Ising model on the simple cubic lattice, with J₁, J₂, J₃, J₄, J₅ and J₇

The infinite simple cubic lattice consists of the integer points (x, y, z), with metric R² = x² + y² + z². Each site has a spin σ = ±1, and H = Σ J σᵢσⱼ, counting each pair once, with couplings labelled by symmetry class.

class | R² | example | pairs per site
1 | 1 | (0,0,0) to (1,0,0) | 3
2 | 2 | (0,0,0) to (1,1,0) | 6
3 | 3 | (0,0,0) to (1,1,1) | 4
4 | 4 | (0,0,0) to (2,0,0) | 3
5 | 5 | (0,0,0) to (2,1,0) | 12
7 | 8 | (0,0,0) to (2,2,0) | 6

Bound the ground-state energy per site, E₀, for (J₁, J₂, J₃, J₄, J₅, J₇) = (−6, −1, 2, 2, 1, −1) and (10, −2, −1, 2, −2, −1).

With spatial averages C = ⟨σᵢσⱼ⟩, the energy per site is E = 3J₁C₁ + 6J₂C₂ + 4J₃C₃ + 3J₄C₄ + 12J₅C₅ + 6J₇C₇. An inequality that holds in every state of a small cluster can be averaged over all the cluster's symmetry images. That makes it a linear constraint on these moments in any configuration, periodic or not. Below, a, b, c, … are the values on a cluster's sites, in order, and brackets give the classes of their pairs. Each step adds a constraint that the last optimum violates, and minimizes E again. The steps were picked from a wider search, with the final certificate known.

For (−6, −1, 2, 2, 1, −1), E = −18C₁ − 6C₂ + 8C₃ + 6C₄ + 12C₅ − 6C₇. Term by term, E ≥ −56 at the moments (C₁, C₂, C₃, C₄, C₅, C₇) = (1, 1, −1, −1, −1, 1).
On the straight row a (0,0,0), b (1,0,0), c (2,0,0) [ab, bc in class 1; ac in 4], ⟨(a−b+c)²⟩ = 3 − 4C₁ + 2C₄ ≥ 1, as the sum is odd, so L₁ = 1 − 2C₁ + C₄ ≥ 0. It was −2 at the last optimum; now linear programming gives E ≥ −44 at (1, 1, −1, 1, −1, 1).
On the triangle a (0,0,0), b (1,0,0), c (2,1,0) [ab in 1; bc in 2; ac in 5], (a−b+c)² ≥ 1 gives L₂ = 1 − C₁ − C₂ + C₅ ≥ 0. It was −2; now E ≥ −32 at (1, −1, −1, 1, −1, 1).
On (0,0,0), (1,0,0), (2,2,0) [ab in 1; bc in 5; ac in 7], (b+c−a)² ≥ 1 gives L₃ = 1 − C₁ + C₅ − C₇ ≥ 0. It was −2; now E ≥ −26 at (0, 1, −1, −1, 0, 1).
On (0,0,0), (2,0,0), (1,1,1) [ac, bc in 3; ab in 4], (a+b+c)² ≥ 1 gives L₄ = 1 + 2C₃ + C₄ ≥ 0. It was −2; now E ≥ −20 at (1, 1, −1, 1, 1, 1).
On (0,0,0), (1,1,0), (0,0,1) [ac in 1; ab in 2; bc in 3], (b+c−a)² ≥ 1 gives L₅ = 1 − C₁ − C₂ + C₃ ≥ 0. It was −2, but (1, −1, −1, 1, −1, −1) still reaches −20.
On (0,0,0), (2,0,0), (0,1,0) [ac in 1; ab in 4; bc in 5], (b+c−a)² ≥ 1 gives L₆ = 1 − C₁ − C₄ + C₅ ≥ 0. It was −2; now E ≥ −19 at (1/2, 0, −1/2, 0, −1/2, 0).
On a (0,−1,0), b (1,0,0), c (2,0,0), d (0,1,0), e (1,0,1) [bc, be in 1; ab, bd, ce in 2; ae, de in 3; ad in 4; ac, cd in 5], ⟨(a−b+c+d+e)²⟩ = 5 − 4C₁ − 2C₂ + 4C₃ + 2C₄ + 4C₅ ≥ 1, so L₇ = 2 − 2C₁ − C₂ + 2C₃ + C₄ + 2C₅ ≥ 0. It was −1; now E ≥ −18 at (0, 1, 0, −1, 0, 1).
On a (−1,0,0), b (0,0,0), c (1,0,0), d (0,−1,1), e (0,1,1) [ab, bc in 1; bd, be in 2; ad, ae, cd, ce in 3; ac, de in 4], ⟨(a−b+c+d+e)²⟩ = 5 − 4C₁ − 4C₂ + 8C₃ + 4C₄ ≥ 1, so L₈ = 1 − C₁ − C₂ + 2C₃ + C₄ ≥ 0. It was −1; now E ≥ −16 at (3/5, 1/5, −1/5, 1/5, −1/5, 1/5).
The certificate is E + 16 = 2L₁ + 2L₂ + 6L₃ + 2L₇ + 2L₈, in which no term is negative. From above, a search of periodic cells suggests σ = −1 only where x + y − z ≡ 0, 1, 2 mod 6 (6-site cell). Per cell 6 of 18, 12 of 36, 12 of 24, 12 of 18, 48 of 72 and 12 of 36 pairs are antiparallel, and the moments are (1/3, 1/3, 0, −1/3, −1/3, 1/3), so E₀ = −16.
Relative to the ordering energy (a uniformly random configuration’s energy minus this one’s), 16, the gap went 250%, 175%, 100%, 63%, 25%, 25%, 19%, 13%, 0, and dropping one constraint reopens it to 25% (L₁), 8.3% (L₂), 33% (L₃), 17% (L₇) or 13% (L₈). The simpler choice of σ = −1 only where x + y − z ≡ 0, 1 mod 4 (4-site cell) has moments (0, 0, 0, −1, 0, 1), so the certificate's nonzero terms are L₂ = 1 and L₇ = 1, and it lies 2·1 + 2·1 = 4 above the lower bound.

For (10, −2, −1, 2, −2, −1), E = 30C₁ − 12C₂ − 4C₃ + 6C₄ − 24C₅ − 6C₇. With L₁ to L₈, E ≥ −82 at (−1, 1, 1, −1, 1, 1).
On the sites of L₂, (a+b−c)² ≥ 1 gives L₉ = 1 + C₁ − C₂ − C₅ ≥ 0. It was −2; now E ≥ −58 at (−1, −1, 1, −1, 1, 1).
On (0,0,0), (2,0,0), (1,2,0) [ab in 4; ac, bc in 5], (a+b−c)² ≥ 1 gives L₁₀ = 1 + C₄ − 2C₅ ≥ 0. It was −2; now E ≥ −46 at (−1, 0, 1, −1, 0, 1).
On the sites of L₃, (a+b−c)² ≥ 1 gives L₁₁ = 1 + C₁ − C₅ − C₇ ≥ 0. It was −1; now E ≥ −40 at (−1, 0, 1, −1, 0, 0).
On the sites of L₁, (a+b+c)² ≥ 1 gives L₁₂ = 1 + 2C₁ + C₄ ≥ 0. It was −2; now E ≥ −34 at (−1, −1, 1, 1, 1, −1).
On (0,0,0), (2,2,0), (1,1,1) [ac, bc in 3; ab in 7], (a+b−c)² ≥ 1 gives L₁₃ = 1 − 2C₃ + C₇ ≥ 0. It was −2; now E ≥ −30 at (−1, −1, 0, 1, 1, −1).
On (2,0,0), (0,2,0), (0,0,1) [ac, bc in 5; ab in 7], (a+b−c)² ≥ 1 gives L₁₄ = 1 − 2C₅ + C₇ ≥ 0. It was −2; now E ≥ −29 at (−1/2, 0, 1/2, 0, 1/2, 0).
On the sites of L₈, ⟨(a+b+c−d−e)²⟩ = 5 + 4C₁ − 4C₂ − 8C₃ + 4C₄ ≥ 1, so L₁₅ = 1 + C₁ − C₂ − 2C₃ + C₄ ≥ 0. It was −1/2; now E ≥ −198/7 at (−5/7, −1/7, 3/7, 3/7, 3/7, −1/7).
On a (0,0,0), b (1,0,0), c (0,1,0), d (1,1,0), e (2,2,0) [ab, ac, bd, cd in 1; ad, bc, de in 2; be, ce in 5; ae in 7], ⟨(a+b+c+d−e)²⟩ = 5 + 8C₁ + 2C₂ − 4C₅ − 2C₇ ≥ 1, so L₁₆ = 2 + 4C₁ + C₂ − 2C₅ − C₇ ≥ 0. It was −12/7; now E ≥ −26 at (−1/3, 1/3, 0, −1/3, 1/3, 1/3).
The certificate is E + 26 = 12L₉ + 2L₁₀ + 4L₁₁ + 2L₁₂ + 2L₁₅ + 2L₁₆. Take σ = −1 only where x + y − z ≡ 0 mod 3 (3-site cell). Per cell 6 of 9, 6 of 18, 6 of 12, 6 of 9, 12 of 36 and 6 of 18 pairs are antiparallel, which matches the optimum, so E₀ = −26.
Relative to the ordering energy, 26, the gap went 215%, 123%, 77%, 54%, 31%, 15%, 12%, 8.8%, 0, and dropping one constraint reopens it to 46% (L₉), 6.2% (L₁₀), 7.7% (L₁₁), 3.1% (L₁₂), 10% (L₁₅) or 8.8% (L₁₆). For general couplings the multipliers are (J₁ − 8J₂ + 2J₃ − 2J₄ − 4J₅ + 4J₇)/2 on L₉, (2J₂ + 2J₄ + 2J₇ − J₁ − 8J₅)/2 on L₁₀, (2J₃ + 2J₄ + 4J₅ − J₁ − 4J₂ − 16J₇)/2 on L₁₁, (J₁ − 2J₂ + 4J₃ + 4J₄ + 8J₅ − 2J₇)/2 on L₁₂, −2J₃ on L₁₅ and (J₁ + 4J₂ − 2J₃ − 2J₄ − 4J₅ + 4J₇)/2 on L₁₆. Varying J₃ alone, the proof holds for −2 ≤ J₃ ≤ 0.

The searches whose results were kept took 2 s.